Cutting planes from counting electrons and coupling spins: 5 electrons in 6 orbitals of H₃C···H···AlH₂ with H1 1.31 Å from C and 1.78 Å from Al

The reacting complex H₃C···H···AlH₂, with H1 1.31 Å from C and 1.78 Å from Al, in a straight line. Bond lengths in Å: Al–H8 1.55. We keep 5 electrons in 6 localized ROHF/6-31G orbitals of the doublet, and freeze the other 20. Filled in the mean field: 1 = σ(C–H1–Al), 2 = σ(Al–H8). Half filled: 3 = sp(C) − sp(Al). Empty: 4 = p(Al), 5 = σ*(Al–H8), 6 = σ*(C–H1–Al).

H = Σ h_pq E_pq + ½ Σ (pq|rs)(E_pq E_rs − δ_qr E_ps), where E_pq = a_p†a_q + b_p†b_q, and a and b annihilate up and down electrons. Our bounds are for this finite model, defined by these rounded integrals, with h_pq = h_qp, (pq|rs) = (qp|rs) = (rs|pq) and all others zero. Repulsion integrals under 8 were replaced by their mean field. All energies are in millihartree.
h11 = −1876, h22 = −1626, h33 = −1357, h44 = −1175, h55 = −1022, h66 = −1093, h12 = −28, h13 = 28, h15 = −27, h16 = 156, h23 = 37, h25 = 47, h26 = −25, h35 = 57, h36 = −29, h56 = −58
(11|11) = 563, (11|22) = 190, (11|33) = 366, (11|44) = 224, (11|55) = 206, (11|66) = 536, (22|22) = 529, (22|33) = 243, (22|44) = 279, (22|55) = 445, (22|66) = 204, (33|33) = 331, (33|44) = 260, (33|55) = 251, (33|66) = 355, (44|44) = 313, (44|55) = 277, (44|66) = 231, (55|55) = 415, (55|66) = 217, (66|66) = 550
(13|13) = 78, (16|16) = 130, (23|23) = 21, (24|24) = 22, (25|25) = 106, (34|34) = 26, (35|35) = 25, (36|36) = 66, (45|45) = 20, (46|46) = 10, (56|56) = 8
(11|13) = 53, (11|16) = −97, (11|23) = −32, (11|25) = 19, (11|26) = 8, (11|35) = 13, (11|36) = 78, (22|13) = −40, (22|15) = 13, (22|16) = −8, (22|23) = 40, (22|25) = −101, (22|35) = −56, (22|36) = −49, (22|56) = 26, (33|16) = −14, (33|23) = −23, (33|25) = 17, (33|26) = 10, (33|36) = 16, (44|13) = −44, (44|16) = −15, (44|23) = −10, (44|25) = 26, (44|26) = 11, (44|36) = −43, (55|13) = −41, (55|16) = −12, (55|23) = 31, (55|25) = −84, (55|35) = −35, (55|36) = −45, (55|56) = 16, (66|13) = 43, (66|16) = −109, (66|23) = −28, (66|25) = 18, (66|26) = 8, (66|35) = 10, (66|36) = 73
(12|13) = −9, (13|16) = 39, (13|36) = 60, (14|34) = −11, (15|35) = −9, (16|36) = 20, (23|25) = −32, (23|26) = −10, (24|34) = −14, (24|45) = 18, (24|46) = 9, (25|26) = 13, (25|35) = 26, (25|56) = −10, (34|45) = −8, (34|46) = −15, (35|56) = −12

How far can a lower bound on the energy E of the lowest doublet be raised by linear inequalities that can be derived by hand, with no new matrix conditions? The variational 2-RDM (two-electron reduced density matrix) lower bound, or bootstrap, is a semidefinite program. Its unknowns are the one- and two-body moments (expectation values), and it minimizes ⟨H⟩ under conditions that the true state meets. The moments that it finds, the minimizer, need not be those of any state. They can be taken real, and averaged over spin rotations and the changes of orbitals' signs that leave H unchanged. For an open shell, averaging over rotations makes the program smaller but the bound weaker. We start with the sum rules ⟨N⟩ = 5, ⟨E_pq N⟩ = 5⟨E_pq⟩ and ⟨S²⟩ = ¾, and with ⟨O†O⟩ ≥ 0 for every O that removes two electrons (the P condition), adds two (Q) or moves one (G). At each step we try several further conditions, and keep the cheapest that gains at least two thirds as much as the best.

For orbital 1, say, α1 = a1†a1, β1 = b1†b1, α1′ = 1 − α1, n1 = E11, m1 = 2 − n1, q1 = n1 − 1, S1 is its spin, and z1, s1 and d1 project on zero, single and double occupation. A configuration lists the number of electrons in each orbital. The upper bound comes from a truncated configuration-interaction (CI) trial state, here CISD (up to two electrons moved from 221000), at −5422.720. Its main configurations, with their weights rounded down, are 221000 97.0%, 121001 0.87%, 201020 0.79%, 021002 0.69%, 210200 0.15%, 202010 0.13%. We build several such states with the help of full CI, which is affordable here, and pick one with a small error. Full CI also guides the search, by showing how much is left to gain. Numbers are computed in floating point unless they are called proved. Proved bounds are rounded outwards. Unproved energies and gains can be off by 1 in their last digit, as we round them so that they add up. Working uses the printed numbers, an expectation value given without working uses the unrounded moments, and a 0 may be a small number rounded.

Step 1. P, Q and G give −5428.464, which leaves a gap of 5.744. We show a few of the moments, rounded, in units of 10⁻⁴. We mostly pick ones that differ a lot from the trial state's, or that a test below depends on.
moment | meaning | trial state | minimizer
d5 | σ*(Al–H8) doubly occupied | 89 | 110
n4 | electrons in p(Al) | 45 | 515
q3 | excess electrons in orbital 3 | −4 | −419
m1n6 | holes in σ(C–H1–Al) times electrons in σ*(C–H1–Al) | 390 | 529
S4·S5 | spin correlation of p(Al) and σ*(Al–H8) | 0 | 32
S4·S6 | spin correlation of p(Al) and σ*(C–H1–Al) | 0 | 46
E61 | an electron from σ(C–H1–Al) to σ*(C–H1–Al) | −10 | −14
Against the trial state, the minimizer changes the terms of H that move no electrons by +11.08. Among the others, it saves most on moving an electron from σ(C–H1–Al) to σ*(C–H1–Al) (−3.46), then a pair from σ(C–H1–Al) to σ*(C–H1–Al) (−3.01), then a pair from σ(C–H1–Al) to orbital 3 (−1.87).

To find the numbered tests, we scan thousands of simple inequalities at the minimizer, and pick a few that it breaks, favouring short ones with a large estimated gain.

(1) While p(Al) holds one electron, the other orbitals have spin 0 or 1, to make ½ in all. Then S4·S = ½(S² + S4² − (S − S4)²) is ¾ or −¼. So S4·S ≤ ¾ s4.
⟨S4·S⟩ = ⟨¾ s4 + S1·S4 + S2·S4 + S3·S4 + S4·S5 + S4·S6⟩ = ¾(357) + 31 + 25 + 3 + 32 + 46 ≈ 405
⟨¾ s4 − S4·S⟩ = ¾(357) − 405 ≈ −137, which is impossible. The trial state gives 0.

(2) The spin of p(Al) can couple to σ*(Al–H8) only while that holds one electron, and S4·S5 is −¾ in a singlet and ¼ in a triplet. So S4·S5 ≤ ¼ s5.
⟨¼ s5 − S4·S5⟩ = ¼(26) − 32 = −25.5, which is impossible. The trial state gives 4.1.

(3) X = α3 + α6 − α1′ takes integer values, so X(X − 1) ≥ 0.
⟨½X(X − 1)⟩ = ⟨α1′ − α1′α3 − α1′α6 + α3α6⟩ = 152 − 94 − 131 + 25 = −48, which is impossible. The trial state gives 1.8.

A condition's cost is its number of Lagrange multipliers: one for an equation or inequality, and r(r + 1)/2 for each spin block with r rows, which makes 2034 for P, Q and G. Its gain is the rise in the bound when we add it and solve again.
condition | cost | gain
(1) alone | 1 | 0.653
(2) alone | 1 | 0.192
(3) alone | 1 | 0.688
(1), (2) and (3) | 3 | 0.901
(1) for every choice of orbitals | 6 | 0.992
(3) for every choice of orbitals | 20 | 0.688
(2) for every choice of orbitals | 30 | 0.544
We keep (3) alone, and the gap falls to 5.056.

Step 2.
moment | meaning | trial state | minimizer
n4 | electrons in p(Al) | 45 | 355
q3 | excess electrons in orbital 3 | −4 | −267
m2n4 | holes in σ(Al–H8) times electrons in p(Al) | 53 | 308
S4·S5 | spin correlation of p(Al) and σ*(Al–H8) | 0 | 22
E61² | a pair from σ(C–H1–Al) to σ*(C–H1–Al) | −1642 | −1942

(4) W = S3·S5 − 3 S4·S5 vanishes unless σ*(Al–H8) has an unpaired electron. If only orbital 3 has one too, W ≥ −¾, and if only 4 has, W ≥ −¾. If both have, W is −½ in the quartet and ½ ± ½√13 in the doublets. So, rounding down, W ≥ −(11/8) s5.
⟨(11/8) s5 + S3·S5 − 3 S4·S5⟩ = (11/8)(25) + (−5) − 3(22) ≈ −37, which is impossible. The trial state gives 22.9. Mixing in 37/59.9 ≈ 62% of the trial state would repair it, so alone it can close at most that much of the gap.

(5) X = β4 + α5 − α2′ takes integer values, so X(X − 1) ≥ 0.
⟨½X(X − 1)⟩ = ⟨α2′ − α2′β4 − α2′α5 + β4α5⟩ = 147 − 78 − 114 + 27 = −18, which is impossible. The trial state gives 8.5. So alone it can close at most 18/26.5 ≈ 68% of the gap.

(6) Let F be the part of H on σ(C–H1–Al), orbital 3 and σ*(C–H1–Al), with the mean field of electrons outside (2 in orbital 2), which makes h11 = −1496, h33 = −892, h66 = −685, h13 = −52, h16 = 140 and h36 = −117.
Diagonalizing it for each number of electrons and spin that can occur there, and rounding down to eighths, shows that F is at least: (0, 0) 0, (1, ½) −1521.25, (2, 0) −2451.375, (2, 1) −2123.875, (3, ½) −2686.875, (3, 3/2) −2090, (4, 0) −2592.5, (4, 1) −2140.5, (5, ½) −1709.625, (6, 0) −222.
With X = n1 + n3 + n6 − 3 and T = S1 + S3 + S6, it follows that F ≥ L = −2778.75 − 71 X + 256 X² + 122 T². This is a subsystem constraint.
As plain numbers, the minimizer has ⟨F⟩ = −2680.97, ⟨X⟩ = −0.0301, ⟨X²⟩ = 0.0333 and ⟨T²⟩ = 0.725, so ⟨F − L⟩ = −2680.97 + 2778.75 + 71(−0.0301) − 256(0.0333) − 122(0.725) ≈ −1.33, which is impossible. The trial state gives 0.86. So alone it can close at most 1.33/2.19 ≈ 61% of the gap.

A triangle inequality says that the probabilities of an occupation pattern on three spin orbitals and of its opposite have a nonnegative sum.
condition | cost | gain
(4) alone | 1 | 0.022
(5) alone | 1 | 0.154
(6) alone | 1 | 0.492
(1) alone | 1 | 0.174
(1) for every choice of orbitals | 6 | 0.373
(5) for every choice of orbitals | 60 | 0.199
(4) for every choice of orbitals | 120 | 0.081
all triangle inequalities | 440 | 0.316
We keep (6) alone, and the gap falls to 4.564.

Step 3.
moment | meaning | trial state | minimizer
n4 | electrons in p(Al) | 45 | 326
z2 | σ(Al–H8) empty | 101 | 145
m2n4 | holes in σ(Al–H8) times electrons in p(Al) | 53 | 314
S4·S6 | spin correlation of p(Al) and σ*(C–H1–Al) | 0 | 27
E61² | a pair from σ(C–H1–Al) to σ*(C–H1–Al) | −1642 | −1966

(7) The spin of σ(Al–H8) can't pair fully with σ(C–H1–Al) and orbital 3 at once. They have spin j ≤ 1, and its product with a spin ½ is at least −(j + 1)/2. So S2·(S1 + S3) ≥ −s2.
⟨s2 + S1·S2 + S2·S3⟩ = 8 + (−5) + (−19) = −16, which is impossible. The trial state gives 25. So alone it can close at most 16/41 ≈ 39% of the gap.

(8) Let T = S2 + S4, the spin of σ(Al–H8) and p(Al), and R = S − T. They must couple to spin ½, so T·S = ½(S² + T² − R²) is 0 if T² = 0, and otherwise has these ranges: T² = ¾, −¼ to ¾; T² = 2, −½ to 1. So T² − T·S ≥ 0.
⟨T·R⟩ = ⟨S1·S2 + S2·S3 + S2·S5 + S2·S6 + S1·S4 + S3·S4 + S4·S5 + S4·S6⟩ = −5 + (−19) + 0 + 8 + 26 + (−1) + 16 + 27 = 52
With T·S = T² + T·R, ⟨T² − T·S⟩ = ⟨−T·R⟩ = −52, which is impossible. The trial state gives 0.3.

(9) X = α4 + β5 − α2′ takes integer values, so X(X − 1) ≥ 0.
⟨½X(X − 1)⟩ = ⟨α2′ − α2′α4 − α2′β5 + α4β5⟩ = 149 − 78 − 116 + 30 = −15, which is impossible. The trial state gives 8.5. So alone it can close at most 15/23.5 ≈ 64% of the gap.

condition | cost | gain
(7) alone | 1 | 0.019
(8) alone | 1 | 0.113
(9) alone | 1 | 0.100
(1) for every choice of orbitals | 6 | 0.318
(8) for every choice of orbitals | 15 | 0.244
(7) for every choice of orbitals | 60 | 0.019
(9) for every choice of orbitals | 60 | 0.186
all triangle inequalities | 440 | 0.234
We keep (1) for every choice of orbitals, and the gap falls to 4.246.

Step 4.
moment | meaning | trial state | minimizer
n4 | electrons in p(Al) | 45 | 315
q3 | excess electrons in orbital 3 | −4 | −205
z2 | σ(Al–H8) empty | 101 | 146
m2n4 | holes in σ(Al–H8) times electrons in p(Al) | 53 | 316
E61² | a pair from σ(C–H1–Al) to σ*(C–H1–Al) | −1642 | −1976
Against the trial state, the minimizer changes the terms of H that move no electrons by +9.57. Among the others, it saves most on moving a pair from σ(C–H1–Al) to σ*(C–H1–Al) (−4.33).

(10) The spin of σ*(C–H1–Al) can couple to σ(Al–H8) only while that holds one electron. So S2·S6 ≤ ¼ s2.
⟨¼ s2 − S2·S6⟩ = ¼(10) − 9 = −6.5, which is impossible. The trial state gives 6.3. So alone it can close at most 6.5/12.8 ≈ 51% of the gap.

(11) W = S2·S4 − 2 S2·S6 vanishes unless σ(Al–H8) has an unpaired electron. If only orbital 4 has one too, W ≥ −¾, and if only 6 has, W ≥ −½. If both have, W is −¼ in the quartet and ¼ ± ½√7 in the doublets. So, rounding down, W ≥ −(9/8) s2.
⟨(9/8) s2 + S2·S4 − 2 S2·S6⟩ = (9/8)(10) + (−11) − 2(9) = −17.75, which is impossible. The trial state gives 28.4. So alone it can close at most 17.75/46.15 ≈ 38% of the gap.

(12) X = α4 + α5 − α2′ takes integer values, so X(X − 1) ≥ 0.
⟨½X(X − 1)⟩ = ⟨α2′ − α2′α4 − α2′α5 + α4α5⟩ = 151 − 83 − 116 + 34 = −14, which is impossible. The trial state gives 8.5. So alone it can close at most 14/22.5 ≈ 62% of the gap.

condition | cost | gain
(10) alone | 1 | 0.012
(11) alone | 1 | 0.024
(12) alone | 1 | 0.097
(8) for every choice of orbitals | 15 | 0.050
(12) for every choice of orbitals | 20 | 0.097
(10) for every choice of orbitals | 30 | 0.031
(11) for every choice of orbitals | 120 | 0.029
all triangle inequalities | 440 | 0.129
We keep (12) alone, and the gap falls to 4.149.

One more scan finds no promising inequality that differs much from the earlier tests, so we stop.

Erdahl's T1 condition is ⟨O†O + OO†⟩ ≥ 0 for any sum O of products of three annihilators. The three-body terms cancel. T2 is like T1, but for products of a creator followed by two annihilators. T2′ extends T2 by letting each of its two squares add its own single annihilators, on any of the same orbitals, to O.
These four additions cost 9, and close 28% of the gap. Leaving out each addition in turn would lose 0.342, 0.463, 0.405 and 0.097. For comparison, P, Q and G would leave 1.756 with all of T1 at a cost of 2695, or 0.647 with all of T2′ at a cost of 30201. On top of all of T2′, our inequalities would still gain 0.004, so it doesn't imply them all.

For the member of the multiplet with Sz = S, which S₊ annihilates, instead of the average over rotations, P, Q and G alone would cost 5772 and leave an energy gap of 1.643.

For the conditions that we kept, the Lagrange multipliers write H as a constant plus terms with nonnegative expectation values (a sum-of-squares certificate, too long to print). Rounding them and the trial state, checking in exact arithmetic and rounding the result outwards proves −5426.870 ≤ E ≤ −5422.720.
Evaluating the certificate in the trial state shows where the remaining gap is, rounded so as to add up: 1.233 in P, 0.536 in Q, 1.774 in G, 0.051 in (3), 0.421 in (6), 0.018 in (1) for every choice of orbitals and 0.116 in (12). Full CI gives −5423.306, so 0.586 of the gap is the trial state's own error.